Delsarte–Yudin bounds for 27 particles on the sphere S¹² with the softened repulsion 1/(r² + 0.6)^(3/2)

N = 27 classical particles lie on the unit sphere in ℝ¹³, and r is the chord between two. The energy E sums 1/(r² + 0.6)^(3/2) over all 351 pairs, and E₀ is its minimum.

Bounds are rounded outwards (lower ones down, upper ones up). Gaps come from the printed bounds, and shares of the gap are rounded so that they add up.

With t = x·y = 1 − r²/2, a pair has f(t) = 1/(2.6 − 2t)^(3/2). The zonal polynomials of S¹² are P₁ = t, P₂ = (13t² − 1)/12, P₃ = (5t³ − t)/4, P₄ = (85t⁴ − 30t² + 1)/56, … By the addition theorem, each structure factor S_k = 1 + (2/27) Σ_pairs P_k(t) is a sum of squares. For h = Σ c_k P_k,
E = 364.5 c₀ − 13.5 h(1) + Σ_pairs (f − h) + 13.5 Σ_(k≥1) c_k S_k,
so E₀ ≥ 364.5 c₀ − 13.5 h(1) if h ≤ f and c₁, c₂, … ≥ 0.

Where should h touch f? The uniform moments are ⟨t^j⟩ = 0, 1/13, 0, 1/65, … If S₁ to S_m vanished, a particle's 26 partners would have Σ t^j = 27⟨t^j⟩ − 1 = −1, 14/13, −1, −38/65, … up to j = m. Rule m, the Gauss or Radau quadrature for these sums, puts w partners at each root t of a polynomial. As f's derivatives are nonnegative, its Hermite interpolant there is an h ≤ f. Each has c_k ≥ 0, and proves E₀ ≥ 13.5 Σ w f. The last column is the rule's own 1 + Σ w P_(m+1)(t), which no real configuration can make negative. All entries are calculated from the unrounded t and w.
m | polynomial | t (w) | f(t) | lower bound | S_(m+1)
1 | 26t + 1 | −1/26 (26) | 0.2283 | 80.14 | −1.1
2 | (t + 1)(325t − 1) | −1 (1.08), 0.003 (24.92) | 0.1014, 0.2394 | 82.015 | −0.096
3 | 169t² + 156t − 1 | −0.929 (1.25), 0.006 (24.75) | 0.1062, 0.2403 | 82.087 | 2.3
At m = 4, the rule has a root outside (−1, 1). Rule 3 has S₅ = 0.26, S₆ = 1.5, S₇ = 0.44, S₈ = 1.5, S₉ = 0.63, and nothing negative up to k = 16, so by duality those degrees add nothing.

For an explicit h of degree 3, round the nodes to −0.9, −0.9, 0, 0 (doubled where h is tangent). Calculated unrounded and shown to 5 decimals, f's divided differences are
order 0: 0.10835, 0.10835, 0.23853, 0.23853
order 1: 0.07387, 0.14464, 0.27523
order 2: 0.07863, 0.14509
order 3: 0.07384
h = 0.10835 + 0.07387(t + 0.9) + 0.07863(t + 0.9)² + 0.07384(t + 0.9)²t
= 0.23853 + 0.27523t + 0.21154t² + 0.07384t³
= 0.2548 + 0.28999 P₁ + 0.19527 P₂ + 0.05907 P₃.
Here f − h = (t + 0.9)²t² f⁽⁴⁾(ξ)/24 ≥ 0, h(1) = 0.7991 and E₀ ≥ 82.08.

The best of 1000 numerical descents has, numerically, 2 kinds of site (22 + 5). Its pairs lie at t = −1 (×11), −0.809 (×5), 0 (×330), 0.309 (×5), where f = 0.1014, 0.1154, 0.2385, 0.3584 (at the unrounded t). Its verified energy gives 82.087 ≤ E₀ ≤ 82.199. Random positions average 92.29, so the correlation energy (the amount that the upper bound saves) is 10.09. Relative to the correlation energy, the gap is 20% at degree 1, 1.8% at 2 and 1.1% at 3.

Of the remaining gap of 0.112, Σ (f − h) supplies 59.6% (all shares are uncertified, and from unrounded values). Here the trial's pairs are assigned to the relaxed optimum's nearest shell in t:
r | partners, relaxed | partners, trial | share of gap
1.410 | 24.8 | 24.81 | 56.2%
1.964 | 1.25 | 1.19 | 3.4%
The S_k supply 40.4%. Forbidding P_k at degree 3 adds the last column to the relative gap. A 0 means zero within the solvers' tolerance.
k | c_k | relaxed S_k | trial S_k | share of gap | loss
1 | 0.290 | 0 | 0 | 0% | 309%
2 | 0.195 | 0 | 0.017 | 40.4% | 19%
3 | 0.0580 | 0 | 0 | 0% | 0.72%

No slack term can exceed the gap, so a ground state has every r ≥ 0.88 (by interval bounds on the last f − h; the trial's least is 1.176) and S₁ ≤ 0.112/(13.5c₁) ≤ 0.029, or |Σx| ≤ 0.89.